A bulk donor with Rashba coupling, in a Zeeman field

In effective atomic units, H = ½p² + 0.2(σ_xp_y − σ_yp_x) − σ_z − 1/r, with Pauli matrices σ. Enclose E, the lowest level with J_z = L_z + σ_z/2 = 3/2 and even parity in z, in the 3D continuum.

Bounds are rounded outwards (lower ones down, upper ones up). Gaps and percentages come from the printed numbers.

Without the attraction, H₀ has the lowest band ½p² − √((0.2p_y)² + (0.2p_x)² + 1²). At its minimum the spin lies along the field, and the energy is E₀ = −1.

Absorbing the coupling into a matrix gauge field costs at most (0.04 + 0.04)/2, so the diamagnetic inequality gives E ≥ −0.5 − 0.04 − 1 = −1.54. Giving 0.48p² to the attraction puts its lowest level in this sector, n = 2, at −0.125/0.96. Then the band of H₀ − 0.48p² starts at −1. Together, E ≥ −1.1303. From above, the trial function r e^(−λr) with nℓ, m, spin = 2p, 1, ↑ has ⟨H⟩ = 0.5λ² − 0.5λ − 1, and λ = 0.5 gives E ≤ −1.125.

To prove E ≥ ε, show that H − ε has no negative eigenvalue. For a share t of the kinetic energy, write H − ε = [t(p² + λ²)/2 − 1/r] + W. The bracket is diagonal in the Sturmians, which are Coulomb functions with the common exponent λ and ⟨1/r⟩ = 1. Its entries are tλn − 1, with n = radial nodes + ℓ + 1, so only the first few are negative. If W ≥ 0, then W ≥ WP(PWP)⁻¹PW for any projector P (Aronszajn), and with P on a few Sturmians that leaves a finite matrix.

Now P takes all Sturmians with n ≤ N. The upper bound is Rayleigh–Ritz's in the same shells, with its own λ, and both are checked in interval arithmetic.
N | functions | λ | t | lower | upper | gap/binding | seconds, given λ
2 | 1 | 0.55 | 0.902 | −1.1367 | −1.1250 | 0.091 | 0.01
3 | 3 | 0.65 | 0.61 | −1.12961 | −1.12860 | 0.0078 | 0.01
4 | 6 | 0.65 | 0.61 | −1.12902 | −1.128783 | 0.0018 | 0.009
6 | 15 | 0.65 | 0.6 | −1.1288329 | −1.1288266 | 4.9e-5 | 0.009
8 | 28 | 0.8 | 0.4 | −1.12882784 | −1.12882773 | 8.5e-7 | 0.01
The binding energy obeys 0.12882773 ≤ E₀ − E ≤ 0.12882784, and relative gaps use its lower end. The earlier lower bounds fall short of the best upper one by 319% (diamagnetic inequality) and 1.1% (shared kinetic energy).

Perturbation theory from −1/8 adds −1 at first order, and −0.08 (ℓ = 2) at second order. Its total, −1.2050, is below the best lower bound by 59% of the binding energy.

Keeping only the lowest angular momenta, at N = 6 and the same λ, with t searched afresh:
max ℓ | its weight in ψ at N = 8 (uncertified) | lower | upper
1 | 0.9981 | −1.156 | −1.1249
2 | 0.0018 | −1.128842 | −1.128817
3 | 5.6e-5 | −1.1288348 | −1.1288264
4 | 8.2e-8 | −1.1288329 | −1.1288266

The best Ritz function's moments (uncertified), with the first trial's in brackets, are ⟨1/r⟩ ≈ 0.257 (0.250), ⟨r⟩ ≈ 4.86 (5.00), ⟨σ_xp_y − σ_yp_x⟩ ≈ −0.0393 (0) and ⟨σ_z⟩ ≈ 0.996 (1.00).

Other levels, bounded the same way:
sector | level | lower | upper | level − E ≥ | ≤
J_z = 1/2, even in z | 1 | −1.50915 | −1.50914 | −0.38033 | −0.38031
J_z = −1/2, even in z | 1 | −1.12984 | −1.12983 | −0.00102 | −0.00100
J_z = −3/2, even in z | 1 | −1.05760 | −1.05759 | 0.07122 | 0.07124

Varying a factor on the coupling, which leaves E₀ the same:
factor | binding at least | at most
0.3 | 0.12533 | 0.12534
0.7 | 0.12684 | 0.12685
1 | 0.12882 | 0.12883
1.4 | 0.13270 | 0.13271